Borromean windows of AAAAB and its parts, in Morse wells

Particles move in the three-dimensional continuum at zero total momentum, with H = Σkᵢpᵢ² + gΣxᵢⱼ v(rᵢⱼ), p = −i∇ and v(r) = 3 exp(−2r) − exp(−r). Here k = ħ²/2m is 1 for A and 1/2 for B, and x is 0.67 for AA and 1 for AB. Like particles are bosons. For AAA, AAB, AAAA, AAAB and AAAAB, numbered as written, bound the critical g above which H has negative spectrum. Which can be bound while none of their parts is?

Bounds are rounded outwards (lower ones down, upper ones up), which can only narrow a proved window. The table's ratios come from the printed bounds, and are also rounded outwards.

Counting nodes at zero energy shows that p² + gv first binds at g₀ ∈ [3.1332, 3.1333]. So a pair binds at g₀(kᵢ + kⱼ)/x, which is in [9.352, 9.354] for AA and [4.699, 4.700] for AB.
If the kinetic energy T is at least Σaᵢⱼpᵢⱼ², with each pᵢⱼ conjugate to rᵢⱼ, then H ≥ 0 for g ≤ g₀ min(a/x). The naive shares (kᵢ + kⱼ)/(number of bodies − 1) drop each pair's overall motion, and Hall and Post's (kᵢ + kⱼ)(mᵢ + mⱼ)/Σm do not. Better still, take a simplex with squared edges Dᵢⱼ, put (Dⱼₗ − Dᵢₗ)/2Dᵢⱼ of each spectator's pₗ into pᵢⱼ, match T whenever pᵢ = −pⱼ and the rest vanish, and tune D until a is nearly proportional to x. Shares and their equations are exact rationals, used unrounded, and decimals of a/x are rounded down. In the other direction, a trial state has negative energy above g = ⟨T⟩/⟨−Σxv⟩.

AAA. For AA, the naive a/x = 1.492 gives 4.674, and Hall and Post's 1.990 gives 6.235.

AAB. For AA and AB, the naive a/x = (1.492, 3/4) gives 2.349, and Hall and Post's (1.492, 9/8) gives 3.524. Edges D₁₂ = 41 and D₁₃ = 29 give p₁₂ = (p₁ − p₂)/2 and p₁₃ = (p₁ − p₃)/2 − (6/29)p₂. Matching needs
a₁₂ + 0.9994 a₁₃ ≈ 2
(1/4) a₁₂ + 1.0859 a₁₃ ≈ 1.5
so T ≈ 0.8046 p₁₂² + 1.196 (p₁₃² + p₂₃²). Now a/x ≥ (1.200, 1.196), and nothing binds up to 3.747.

AAAA. For AA, the naive a/x = 0.9950 gives 3.117, and Hall and Post's 1.492 gives 4.674.

AAAB. For AA and AB, the naive a/x = (0.9950, 1/2) gives 1.566, and Hall and Post's (1.194, 9/10) gives 2.819. Edges D₁₂ = 34 and D₁₄ = 24 give p₁₂ = (p₁ − p₂)/2 and p₁₄ = (p₁ − p₄)/2 − (5/24)(p₂ + p₃). Matching needs
(3/2) a₁₂ + (289/288) a₁₄ = 2
(1/2) a₁₂ + (337/288) a₁₄ = 3/2
so T = (481/722) (p₁₂² + p₁₃² + p₂₃²) + (360/361) (p₁₄² + p₂₄² + p₃₄²). Now a/x ≥ (0.9943, 0.9972), and nothing binds up to 3.115.

AAAAB. For AA and AB, the naive a/x = (0.7462, 3/8) gives 1.174, and Hall and Post's (0.9950, 3/4) gives 2.349. Edges D₁₂ = 17 and D₁₅ = 12 give p₁₂ = (p₁ − p₂)/2 and p₁₅ = (p₁ − p₅)/2 − (5/24)(p₂ + p₃ + p₄). Matching needs
2 a₁₂ + (289/288) a₁₅ = 2
(3/4) a₁₂ + (241/192) a₁₅ = 3/2
so T = (386/675) (p₁₂² + p₁₃² + p₁₄² + p₂₃² + p₂₄² + p₃₄²) + (64/75) (p₁₅² + p₂₅² + p₃₅² + p₄₅²). Now a/x ≥ (0.8535, 0.8533), and nothing binds up to 2.673.

Sums of correlated Gaussians (their number and time in brackets) give upper bounds. The last column is the critical g relative to the g at which one of the cluster's pairs first binds, so it is at most 1.
cluster | critical g ≥ | ≤, small basis | ≤, large basis | ratio
AAA | 6.235 | 7.515 (8, 0.3 s) | 7.466 (32, 4.5 s) | [0.666, 0.799]
AAB | 3.747 | 4.461 (8, 0.2 s) | 4.387 (32, 1.5 s) | [0.797, 0.934]
AAAA | 4.674 | 5.997 (6, 1.2 s) | 5.961 (28, 30 s) | [0.499, 0.638]
AAAB | 3.115 | 3.974 (6, 0.3 s) | 3.912 (28, 4.8 s) | [0.662, 0.833]
AAAAB | 2.673 | 3.519 (6, 2.3 s) | 3.475 (28, 58 s) | [0.568, 0.740]
AAA is bound with no bound part for 7.466 < g ≤ 9.352. AAB is bound with no bound part for 4.387 < g ≤ 4.699. AAAA is bound with no bound part for 5.961 < g ≤ 6.235. AAAB has negative spectrum before any pair does, but AAB is only excluded up to 3.747, so which of them binds first is undecided. AAAAB has negative spectrum before any pair does, but AAAB is only excluded up to 3.115, so which of them binds first is undecided.